Quantum Max Cut on a graph with 7 vertices and 13 edges

On 7 qubits, hᵢⱼ = (1 − SWAPᵢⱼ)/2 projects on a singlet. Bound the top eigenvalue λ of Σ hᵢⱼ over the 13 edges 1–2, 1–5, 2–3, 2–5, 2–7, 3–4, 3–5, 3–6, 4–5, 4–7, 5–6, 5–7, 6–7.

Bounds are rounded outwards (lower ones down, upper ones up). Percentages come from the printed bounds, and the share of λ that the matching achieves is rounded down.

Any state's score bounds λ from below. A maximum cut, {1,3,5,7} | {2,4,6}, misses 1–5, 3–5, 5–7, and scores 10/2 as a product state. Singlets on the matching 2–7, 3–6, 4–5 leave 1/4 on the other edges, and score 3 + 10/4 = 5.5.

From above, a star of d edges has Σh ≤ (d+1)/2, so the positive parts of 2⟨h⟩ − 1 form a fractional matching. Its dual, yᵢ + yⱼ ≥ 1 with y = 1/2 on every vertex, gives λ ≤ (13 + 3.5)/2 = 8.25.

Squares of Hermitian operators are nonnegative, and expand by h² = h and {hᵢⱼ, hᵢₖ} = (hᵢⱼ + hᵢₖ − hⱼₖ)/2. Images are under the 4 symmetries generated by (4 6) and (3 7).
  (8 − 4(h₁₂ + h₂₃ + h₂₇) − h₂₅)² = 64 − 30(h₁₂ + h₂₃ + h₂₇) − 9h₂₅ − 8(h₁₃ + h₁₇ + h₃₇) − 2(h₁₅ + h₃₅ + h₅₇), weight 3
  (10 − 4(h₂₃ + h₃₅) − 5(h₃₄ + h₃₆))² = 100 − 36(h₂₃ + h₃₅) − 42.5(h₃₄ + h₃₆) − 10(h₂₄ + h₂₆ + h₄₅ + h₅₆) − 8h₂₅ − 12.5h₄₆, weight 4, 2 images
  (2 − (h₃₄ + h₄₅ + h₄₇))² = 4 − 2(h₃₄ + h₄₅ + h₄₇) − 0.5(h₃₅ + h₃₇ + h₅₇), weight 24, 2 images
  (8 − 3h₁₅ − 2(h₃₅ + h₅₇) − 4(h₄₅ + h₅₆))² = 64 − 21h₁₅ − 15(h₃₅ + h₅₇) − 26(h₄₅ + h₅₆) − 3(h₁₃ + h₁₇) − 6(h₁₄ + h₁₆) − 4(h₃₄ + h₃₆ + h₄₇ + h₆₇) − 2h₃₇ − 8h₄₆, weight 4
  (3 − 2(h₁₂ + h₁₅ + h₂₅))² = 9 − 6(h₁₂ + h₁₅ + h₂₅), weight 24
The weighted sum is ≥ 0, with constant 3×64 + 2×4×100 + 2×24×4 + 4×64 + 24×9 = 1656. Dropping non-edges, each coefficient of −h should reach 234:
  1–2: 3×30 + 24×6 = 234
  1–5: 3×2 + 4×21 + 24×6 = 234
  2–3, 2–7: 3×30 + 4×36 = 234
  2–5: 3×9 + 2×4×8 + 24×6 = 235
  3–4, 3–6, 4–7, 6–7: 4×42.5 + 24×2 + 4×4 = 234
  3–5, 5–7: 3×2 + 4×36 + 2×24×0.5 + 4×15 = 234
  4–5, 5–6: 2×4×10 + 24×2 + 4×26 = 232, short by 2 each
Since h ≤ 1, λ ≤ (1656 + 4)/234 < 7.0941.

Diagonalization certifies 6.71683 ≤ λ ≤ 6.71684. Measured from the lower end, the stars are 23% off and these squares 5.6%. At level k of a hierarchy, a semidefinite program finds the best sum of squares of degree-k polynomials in Paulis or swaps:
  Pauli level 1 (12 moments): λ ≤ 9.1787, 37% off
  swap level 1 (53 moments): λ ≤ 6.7814, 0.96% off
  Pauli level 2 (53 moments): λ ≤ 6.7397, 0.34% off
  swap level 2 (89 moments, 0.3 s): λ ≤ 6.71684, <0.001% off

Uncertified ⟨h⟩ at swap level 1 (in brackets, the top eigenstate), for one edge of each symmetry class: 0.49 (0.38) on 1–2, 0.68 (0.69) on 1–5, 0.67 (0.69) on 2–3, 0.28 (0.34) on 2–5, 0.63 (0.61) on 3–4, 0.22 (0.22) on 3–5, 0.51 (0.52) on 4–5. The relaxation puts 7.633 on the 21 pairs within {1…7}, where a total spin ≥ 1/2 allows (7 − 1)(7 + 3)/8 = 7.5. That constraint alone gives 6.7298, closing 80% of the gap.

Total spin 7/2 scores 0. For each lower total spin S, the top eigenvalue, and its bound from swap level 1 with ⟨hS²⟩ = S(S+1)⟨h⟩ imposed:
  S = 5/2, irrep [6,1], dimension 7 − 1 = 6: 3.5; bound 3.501
  S = 3/2, irrep [5,2], dimension 21 − 7 = 14: x/2 ≈ 5.618, where x² − 18x + 76 = 0; bound 5.619
  S = 1/2, irrep [4,3], dimension 35 − 21 = 14: x/2 ≈ 6.717, where x³ − 32x² + 331x − 1096 = 0; bound 6.720
Only S = 1/2 has a bound reaching λ.

By the printed squares alone, the matching achieves 5.5/7.0941 ≥ 77.5% of λ.